Bounds on the pair-binding energy of a ring of 7 sites with bonds to first and second neighbours in the attractive Hubbard model

The seven sites have one orbital each, and the 14 bonds are 1–2–…–7, 1–3, 1–6, 1–7, 2–4, 2–7, 3–5, 4–6 and 5–7. The Hamiltonian is H = −t Σ hᵢⱼ + U Σ nᵢ↑nᵢ↓, where hᵢⱼ = Σσ (c†ᵢσ cⱼσ + h.c.) hops along a bond. Here t = 1 and U = −2, so energies are in units of t.

E(N) is the lowest energy of this finite lattice model with N electrons and any spin. We bound Δ = E(8) + E(6) − 2E(7).

Bounds are rounded outwards (lower ones down, upper ones up). Differences and percentages come from the printed numbers.

The one-electron levels are −4, −0.802 (twice), 0.555 (twice) and 2.247 (twice), so seven free electrons leave an open shell, with one in the two orbitals at 0.555.

energy | N = 6 | N = 7 | N = 8 | second difference
free electrons | −11.208 | −10.653 | −10.098 | 0.000
least interaction energy | −6 | −6 | −8 | −2
best determinant found (upper bounds) | −13.779 | −14.095 | −14.896 | −0.485
Lanczos vector (upper bounds) | −14.212 | −14.443 | −15.413 | −0.739

The Lanczos vectors have spins 0, 1/2 and 0. To prove Δ < 0, a lower bound on E(7) must exceed the mean of its neighbours' upper bounds, −14.8125. For each N we minimize ⟨H⟩ over moments for which ⟨A†B⟩ is a positive semidefinite matrix and ⟨A†(Σnᵢ − N)⟩ = 0, averaging over the 14 permutations of the sites that preserve H, and verify the dual solution in interval arithmetic. For N = 7 every multiplet has a member with total Sᶻ = ½, so that is fixed too. At odd N, operators that lead to an impossible sector are set to annihilate the state. Rung 0 draws A and B from 1, cᵢσ, nᵢ, nᵢ↑nᵢ↓, cᵢ↑cᵢ↓ and the spins Sᵢ, and each later rung adds a family, all together with adjoints, spin-rotated images and i ↔ j.

rung | added | most moments | seconds | E(6) ≥ | E(7) ≥ | E(8) ≥ | Δ ≥ | Δ ≤
0 | – | 33 | 0.07 | −17.208 | −16.653 | −18.098 | −6.420 | 3.681
1 | nᵢ↓cᵢ↑ on the 7 sites | 45 | 0.09 | −14.528 | −15.058 | −15.989 | −1.631 | 0.491
2 | c†ⱼ↓cᵢ↑cᵢ↓ on the 14 bonds | 139 | 0.2 | −14.467 | −14.870 | −15.846 | −1.427 | 0.115
3 | nᵢcⱼ↑ on the 14 bonds | 267 | 0.7 | −14.307 | −14.612 | −15.555 | −0.976 | −0.401
4 | c†ᵢσ cⱼσ′ and cᵢσ cⱼσ′ on the 14 bonds | 367 | 1 | −14.294 | −14.583 | −15.536 | −0.944 | −0.459
5 | c†ₖ↓cᵢ↑cᵢ↓ on the 7 pairs i, k two bonds apart | 426 | 1.2 | −14.265 | −14.548 | −15.505 | −0.884 | −0.529
6 | nᵢcₖ↑ on the 7 pairs i, k two bonds apart | 444 | 1.5 | −14.249 | −14.530 | −15.488 | −0.851 | −0.565
7 | Sᶻᵢcⱼ↑ + S⁻ᵢcⱼ↓ on the 14 bonds | 667 | 4.2 | −14.232 | −14.506 | −15.453 | −0.799 | −0.613

Rung 3 is the first to prove Δ < 0, so no chemical potential makes N = 7 the ground state. Moving one electron between two separate copies that hold 7 each lowers their total energy by 0.613 to 0.799. Rung 5 shows that the determinants' −0.485 is too high. The last brackets on the three energies are 0.020, 0.063 and 0.040 wide, which makes that on Δ 0.186 wide, or 25% of the trial states' |Δ|.

Rung 7 gives these bounds when it is told less about the sector. With only the mean number fixed, it admits an equal mixture of 6 and 8 electrons, so no list of operators could prove Δ < 0.

rung 7 with | E(6) ≥ | E(7) ≥ | E(8) ≥ | Δ ≥ | Δ ≤
no condition on Sᶻ | −14.232 | −14.843 | −15.453 | −0.799 | 0.061
only ⟨Σnᵢ⟩ = N | −14.232 | −14.859 | −15.453 | −0.799 | 0.093

These are some of the last rung's uncertified moments, with the symmetry-averaged trial states' in brackets.

moment | N = 6 | N = 7 | N = 8
⟨n₁⟩ | 0.857 (0.857) | 1.000 (1.000) | 1.143 (1.143)
Σ⟨nᵢ↑nᵢ↓⟩ | 1.748 (1.725) | 2.143 (2.072) | 2.903 (2.871)

Around other electron numbers, rung 7 gives:

N | E(N) ≥ | E(N) ≤ | Δ ≥ | trial Δ | Δ ≤
3 | −9.494 | −9.490 | – | – | –
4 | −11.388 | −11.363 | 0.720 | 0.778 | 0.828
5 | −12.512 | −12.458 | −0.704 | −0.659 | −0.551
6 | −14.232 | −14.212 | 1.406 | 1.523 | 1.563
7 | −14.506 | −14.443 | −0.799 | −0.739 | −0.613
8 | −15.453 | −15.413 | 0.693 | 0.798 | 0.878
9 | −15.627 | −15.585 | −0.725 | −0.680 | −0.596
10 | −16.442 | −16.437 | 1.741 | 1.791 | 1.801
11 | −15.506 | −15.498 | – | – | –